Vibrational levels v = 0 to 3 of ¹³³Cs²⁷Al

The ³Π state of ¹³³Cs²⁷Al, not rotating and with electron spin ignored, is modelled in cm⁻¹ on the whole line by

H = −0.5954 d²/dx² + V, V = 5790y² + 200y³ − 100y⁴ − 300y⁵, y = 1 − e⁻ˣ < 1.

Here x = 0.89(r − 3.694) for a bond length r in Å, and the reduced mass 22.428 u gives the kinetic coefficient K = 0.5954. V was fitted to CCSD(T)/def2-TZVPP energies from 3.31 to 4.41 Å (rms error 0.7 cm⁻¹ about its unrounded minimum) and made to keep a single well outside that range; the rounded numbers define H.

Enclose the eigenvalues E₀ < … < E₃. Could a single Morse curve have these 4 levels? All claims are about this model, not about experiment.

Bounds, including derived ones and any figure marked "at least", are rounded outwards (lower ones down, upper ones up). Unless stated otherwise, widths and differences come from the printed numbers.

A lower bound on E₃ from a trial function needs one on E₄ first. The Morse curve M = 5590y² lies under V, since V − M ≈ 200y² + 200y³ − 100y⁴ − 300y⁵ is never negative for y ≤ 1 (Sturm's theorem). Its levels, 115.3826(v + ½) − 0.5954(v + ½)², are lower bounds by the min–max principle: E₀ ≥ 57.5, E₁ ≥ 171.7, E₂ ≥ 284.7, E₃ ≥ 396.5 and E₄ ≥ 507.1.

As trial functions take φ_v = exp(−(98.17 − v)x − 98.6e⁻ˣ) L_v^(196.34 − 2v)(197.2e⁻ˣ), with L a Laguerre polynomial. They are the eigenfunctions of a Morse curve close to 5788.5(y + 0.00071)², and their mean energies ε and variances σ² are rational. Kato's inequalities, ε − σ²/(β − ε) ≤ E_v ≤ ε + σ²/(ε − α) for E_(v−1) ≤ α < ε < β ≤ E_(v+1), pass each level's best bound so far to its neighbour. Going down, the first step is 403.84638 − 0.5807/(507.1 − 403.84638) for E₃. Going up from E₀ ≤ 58.5640, the first step is 174.82654 + 0.3070/116.26254 for E₁.

v | ε | σ² | lower | upper
0 | 58.56391 | 0.1692 | 58.5624 | 58.5640
1 | 174.82654 | 0.3070 | 174.8238 | 174.8292
2 | 289.92228 | 0.3036 | 289.9196 | 289.9250
3 | 403.84638 | 0.5807 | 403.8407 | 403.8515

Lehmann's method uses all functions at once: if (H − λ)(H − 507.1) is negative on a j-dimensional space, at least j levels lie between λ and 507.1, and as at most 4 lie below that, E_(4−j) > λ. Take exp(−(95.17 + k)x − 98.6e⁻ˣ) for k = 0, …, N − 1, which span φ₀ to φ₃ at N = 4. With Ritz values from above, the widths, in parts per million of the fundamental (116.3 cm⁻¹), are as follows. The first row is the table above, and the others are taken before rounding. Only the first row's time includes optimizing the exponents.

functions | E₀ | E₁ | E₂ | E₃ | time
one each | 14 | 46 | 46 | 93 | 400 ms
N = 4 | 0.12 | 2.6 | 9.5 | 46 | 6 ms
N = 8 | <0.001 | <0.001 | <0.001 | 0.077 | 7 ms
N = 12 | <0.001 | <0.001 | <0.001 | <0.001 | 10 ms

Combining the same 4 functions divides the width by 120 for E₀, and by 2.0 for E₃. For v = 1, ε is provably below E_v (by 0.00037), so the mean alone would have been a false upper bound. The best of these enclosures for ¹³³Cs²⁷Al, rounded outwards, are:

v | E_v | E_v − 2E_(v−1) + E_(v−2)
0 | [58.56262, 58.56263] | –
1 | [174.82691, 174.82692] | –
2 | [289.92218, 289.92219] | [−1.16904, −1.16900]
3 | [403.84424, 403.84425] | [−1.17323, −1.17319]

A Morse spectrum has equal second differences, so these levels are not one. Extrapolating it from the lowest three gives 3E₂ − 3E₁ + E₀ for v = 3. That lies in [403.84840, 403.84847], and is too high by at least 0.0041 cm⁻¹.

Gaps and ratios use the printed bounds unless stated. Intermediate decimals and uncertified values are each rounded from full precision.